Five strictly correlated electrons in a super-Gaussian cloud

In continuous three-dimensional space, five electrons have a density ρ ∝ exp(−r³). Pairs at distance d repel with w = 1/d. V is the least mean repulsion of any plan, a joint distribution of the 5 positions with density ρ.

Bounds on V and on integrals are rounded outwards (lower ones down, upper ones up), and percentages come from the printed numbers unless stated otherwise. The tangent's constant term is rounded down.

For a closed-form bound, project each position stereographically to a unit vector X in four dimensions, with r = 0.88 on the equator. Then 1/d = cc′/|X − X′| for c² = 1.76/(0.7744 + r²). By its tangent in |X − X′|² near 1.6², 1/|X − X′| is at least 0.6933 + 0.2441 X·X′. The pair sums are squares of Σc and ΣcX less self-terms, and a mean square is at least the squared mean. With ∫ρc ≥ 5.361, ∫ρc² ≤ 5.918 and |∫ρcX| ≥ 0.54, this gives V ≥ ½[0.6933(5.361² − 5.918) + 0.2441(0.54² − 5.918)] ≥ 7.22.

Upper bounds. The mean number N(r) within r is 1, 2, … at r = 0.607, 0.799, 0.971, 1.17. Cut ρ into 2000 thin shells of equal weight, deal them into 400 equally likely configurations, optimize each one's angles and rotate it at random. Placing electrons at N(r) = t, 1 + t, 2 + t, … for 0 < t < 1 gives V ≤ 7.3449, the zigzag t, 2 − t, 2 + t, 4 − t, 4 + t gives 7.2967, and annealing the deal gives 7.2856 (3 s).

Lower bounds. Suppose w ≥ g = u(r) + u(r′) + Σ_{l≤L} K_l(r, r′) P_l(cos θ) at all radii and mutual angles θ, where each kernel K_l is positive semidefinite. Summed over all pairs and self-pairs, its term is a sum of squared multipole moments, which average at least those of ρ (zero for l > 0). So V ≥ 4∫ρu + ½∬ρρK₀ − ½Σ∫ρK_l(r, r). A semidefinite program finds g in 18 radial splines, and interval arithmetic checks it everywhere, lowering it slightly where needed. Gaps to the best plan are relative to its repulsion:
L | unknowns | V ≥ | gap | time | g at r = r′ = 0.88
0 | 171 | 5.8959 | 19% | 4 s | 0.568
1 | 342 | 7.2296 | 0.77% | 5 s | 0.790 + 0.286 cos θ
2 | 513 | 7.2808 | 0.066% | 4 s | 0.842 + 0.358 cos θ + 0.084 P₂
3 | 684 | no gain | 0.066% | 5 s | 0.842 + 0.358 cos θ + 0.084 P₂
4 | 855 | no gain | 0.066% | 8 s | 0.842 + 0.358 cos θ + 0.084 P₂
Terms of g under 0.0005 in size are left out.

So 7.2808 ≤ V ≤ 7.2856. What follows is uncertified. In the best plan, multipole fluctuations account for 22% of the unrounded gap (l = 2). The rest is any other l, w − g on the plan's pairs, and discretization.

The bound's derivative approximates the Kantorovich potential v = δV/δρ; a trap −v would balance the repulsion. The last three columns are averages over the best plan, for an electron at r and for the count within r:
r | N(r) | ρ | v − v(1.5) | r² × outward force | distance to nearest neighbour | count's variance
0.34 | 0.19 | 1.1 | 1.90 | 0.16 | 1.1 | 0.16
0.5 | 0.59 | 1.1 | 1.65 | 0.43 | 1.1 | 0.24
0.62 | 1.06 | 0.94 | 1.44 | 0.69 | 1.1 | 0.16
0.72 | 1.56 | 0.82 | 1.25 | 0.94 | 1.1 | 0.32
0.8 | 2.00 | 0.72 | 1.11 | 1.15 | 1.1 | 0.49
0.88 | 2.47 | 0.60 | 0.961 | 1.37 | 1.1 | 0.51
0.97 | 2.99 | 0.48 | 0.800 | 1.67 | 1.1 | 0.33
1.1 | 3.68 | 0.32 | 0.578 | 2.04 | 1.2 | 0.22
1.2 | 4.11 | 0.21 | 0.417 | 2.27 | 1.3 | 0.10
1.3 | 4.44 | 0.13 | 0.268 | 2.47 | 1.3 | 0.25
1.5 | 4.83 | 0.041 | 0 | 2.80 | 1.3 | 0.14

How closely the rounded series for g follow w at r = r′ = 0.88:
θ | w | L = 1 | L = 2 | L = 4
15° | 4.353 | 1.066 | 1.263 | 1.263
30° | 2.195 | 1.038 | 1.205 | 1.205
45° | 1.485 | 0.992 | 1.116 | 1.116
60° | 1.136 | 0.933 | 1.011 | 1.011
75° | 0.933 | 0.864 | 0.901 | 0.901
90° | 0.804 | 0.790 | 0.800 | 0.800
105° | 0.716 | 0.716 | 0.716 | 0.716
120° | 0.656 | 0.647 | 0.653 | 0.653
150° | 0.588 | 0.542 | 0.584 | 0.584
180° | 0.568 | 0.504 | 0.568 | 0.568

Each program's dual is a relaxed pair distribution. In any plan 5 + 2⟨Σ_{i<j} P_l(cos θ)⟩ is a mean square, but these distributions need to keep it nonnegative only for l ≤ L:
l | L = 1 | L = 2 | L = 4 | plan
1 | 0.1 | 0.1 | 0.1 | 0.1
2 | −2.8 | 0.3 | 0.3 | 0.5
3 | 11 | 5 | 5 | 7
4 | 8 | 11 | 11 | 8
5 | −0.7 | 0.02 | 0.1 | 3
6 | 5 | 6 | 6 | 5

Some of the plan's configurations, as radii and angles from the outermost, with their repulsion before rounding:
1.7 at 0°, 0.93 at 118°, 0.91 at 114°, 0.91 at 113°, 0.27 at 6°: repulsion 6.98
1.4 at 0°, 1.0 at 149°, 0.90 at 104°, 0.75 at 91°, 0.40 at 67°: repulsion 7.24
1.2 at 0°, 1.1 at 164°, 0.83 at 96°, 0.73 at 91°, 0.47 at 80°: repulsion 7.37
1.3 at 0°, 1.1 at 161°, 0.86 at 99°, 0.63 at 85°, 0.53 at 80°: repulsion 7.35
1.3 at 0°, 1.1 at 165°, 0.84 at 97°, 0.60 at 85°, 0.58 at 84°: repulsion 7.39